Freezing one spin at a time: a lower bound for a 12-site piece of the triangular lattice in the Hubbard model

The sites, with one orbital each, lie on a triangular grid:

   1   2   3   4
 5       6       7
   8   9      10  11
                12

The 15 nearest-neighbour bonds are 1–2–3–4, 8–9, 10–11–12, 1–5, 2–6, 3–6, 4–7, 5–8, 6–9, 7–10, 7–11 and 10–12. The Hamiltonian is H = −t Σ hᵢⱼ + U Σ nᵢ↑nᵢ↓, where hᵢⱼ = Σσ (c†ᵢσ cⱼσ + h.c.) hops along a bond. Here t = 1 and U = 3, so energies are in units of t.

We bound E₀, the lowest energy of this finite lattice model with six electrons, from below using only 12×12 matrices.

Bounds are rounded outwards (lower ones down, upper ones up), unless marked “about”. Gaps and percentages come from the printed numbers.

The one-electron levels are −2.690, −2.463, −1.512, −1, −0.804, 0.210, 0.812, 1 (twice), 1.483, 1.965 and 2, so six free electrons close a shell below a gap of 0.512. Minimizing the one-body part and the interaction separately gives about −13.33. From above, the best determinant found, which breaks spin symmetry with |n↑ − n↓| up to 0.35, gives −11.072 and a Lanczos vector of spin 0 over 48,400 determinants gives E₀ ≤ −11.673, a correlation energy of 0.601.

Every multiplet has a state with three electrons of each spin. Write H = H↑ + H↓, where H↑ has the up spins' one-body terms and half of the interaction. The down electrons don't move in H↑ (a Falicov–Kimball model), so its minimum is found by freezing them on three sites, raising those by 1.5, and filling the lowest three levels. H↓ has the same minimum. There are 220 patterns, in 102 symmetry classes, and all were bounded in interval arithmetic in <0.01 s. These are the lowest eight and the highest two. A bond is cut if just one of its ends holds a frozen electron.

frozen on | equivalent patterns | bonds cut | moving electrons there | energy ≥
{1, 4, 12} | 2 | 6 | 0.17 | −6.2406
{1, 4, 9} | 1 | 6 | 0.18 | −6.2261
{1, 4, 7} | 2 | 5 | 0.18 | −6.1991
{1, 4, 5} | 2 | 4 | 0.14 | −6.1978
{1, 9, 12} | 1 | 6 | 0.22 | −6.1637
{1, 5, 12} | 2 | 4 | 0.17 | −6.1565
{1, 2, 4} | 2 | 5 | 0.24 | −6.1104
{1, 7, 9} | 1 | 7 | 0.25 | −6.1005
{2, 3, 6} | 1 | 3 | 0.45 | −5.5961
{3, 10, 11} | 1 | 7 | 0.54 | −5.5704

With {1, 4, 12} frozen, the filled levels are −2.482, −2.345 and −1.414, and the next is −0.622. Before rounding, the filled levels add up to the table's first energy, so E₀ ≥ 2×(−6.2406) = −12.4812. That closes 51% of the distance from −13.33 to the upper bound and leaves 134% of the correlation energy.

Nothing yet makes the frozen and the moving electrons share one density, as the two spins do at Sᶻ = 0 in any multiplet. Adding Σ wᵢ(nᵢ↑ − nᵢ↓) to H↑ and subtracting it from H↓ leaves H unchanged, and keeps the halves mirror images. A moving electron now pays wᵢ and a frozen one −wᵢ. The table gives mean densities per spin and site for the pattern above, each rounded on its own, and tuned values of w, with w₁ = 0.

equivalent sites | frozen | moving | trial state | w
1, 9 | 1/2 | 0.14 | 0.19 | 0
2, 6 | 0 | 0.31 | 0.27 | 0.21
3 | 0 | 0.34 | 0.32 | 0.28
4 | 1 | 0.05 | 0.20 | 0.04
5, 8 | 0 | 0.37 | 0.28 | 0.16
7 | 0 | 0.27 | 0.24 | 0.19
10, 11 | 0 | 0.32 | 0.28 | 0.27
12 | 1 | 0.08 | 0.20 | 0.12

lowest patterns now | bonds cut | filled levels' sum ≥ | Σw over the pattern | energy ≥
{1, 5, 10} | 5 | −5.4950 | 0.43 | −5.9250
{1, 2, 5} | 3 | −5.5541 | 0.37 | −5.9241
{2, 10, 12} | 6 | −5.3234 | 0.6 | −5.9234
{3, 5, 10} | 8 | −5.2132 | 0.71 | −5.9232
{5, 6, 10} | 8 | −5.2795 | 0.64 | −5.9195
{3, 4, 7} | 4 | −5.4091 | 0.51 | −5.9191

So E₀ ≥ 2×(−5.9250) = −11.8500, and the gap shrinks by 78%, to 29% of the correlation energy. For other U and electron numbers N the same steps give:

U | N | a lowest pattern at w = 0 | bonds cut | E₀ ≥ | with tuned w | E₀ ≤ (determinant)
−4 | 6 | {3, 5, 10} | 8 | −19.187 | −18.922 | −17.239
0.5 | 6 | {1, 4, 9} | 6 | −13.121 | −12.967 | −12.927
2 | 6 | {1, 4, 12} | 6 | −12.677 | −12.190 | −11.752
4 | 6 | {1, 4, 12} | 6 | −12.330 | −11.615 | −10.489
8 | 6 | {1, 4, 5} | 4 | −12.017 | −11.199 | −9.061
16 | 6 | {1, 4, 5} | 4 | −11.824 | −11.000 | −8.285
3 | 2 | {5} | 2 | −5.376 | −5.225 | −5.172
3 | 4 | {5, 8} | 2 | −10.212 | −9.453 | −9.062
3 | 8 | {3, 4, 7, 12} | 6 | −13.423 | −12.973 | −11.571
3 | 10 | {1, 3, 7, 10, 12} | 9 | −12.722 | −12.348 | −10.671
3 | 12 | {1, 3, 6, 8, 10, 11} | 12 | −10.431 | −9.916 | −7.714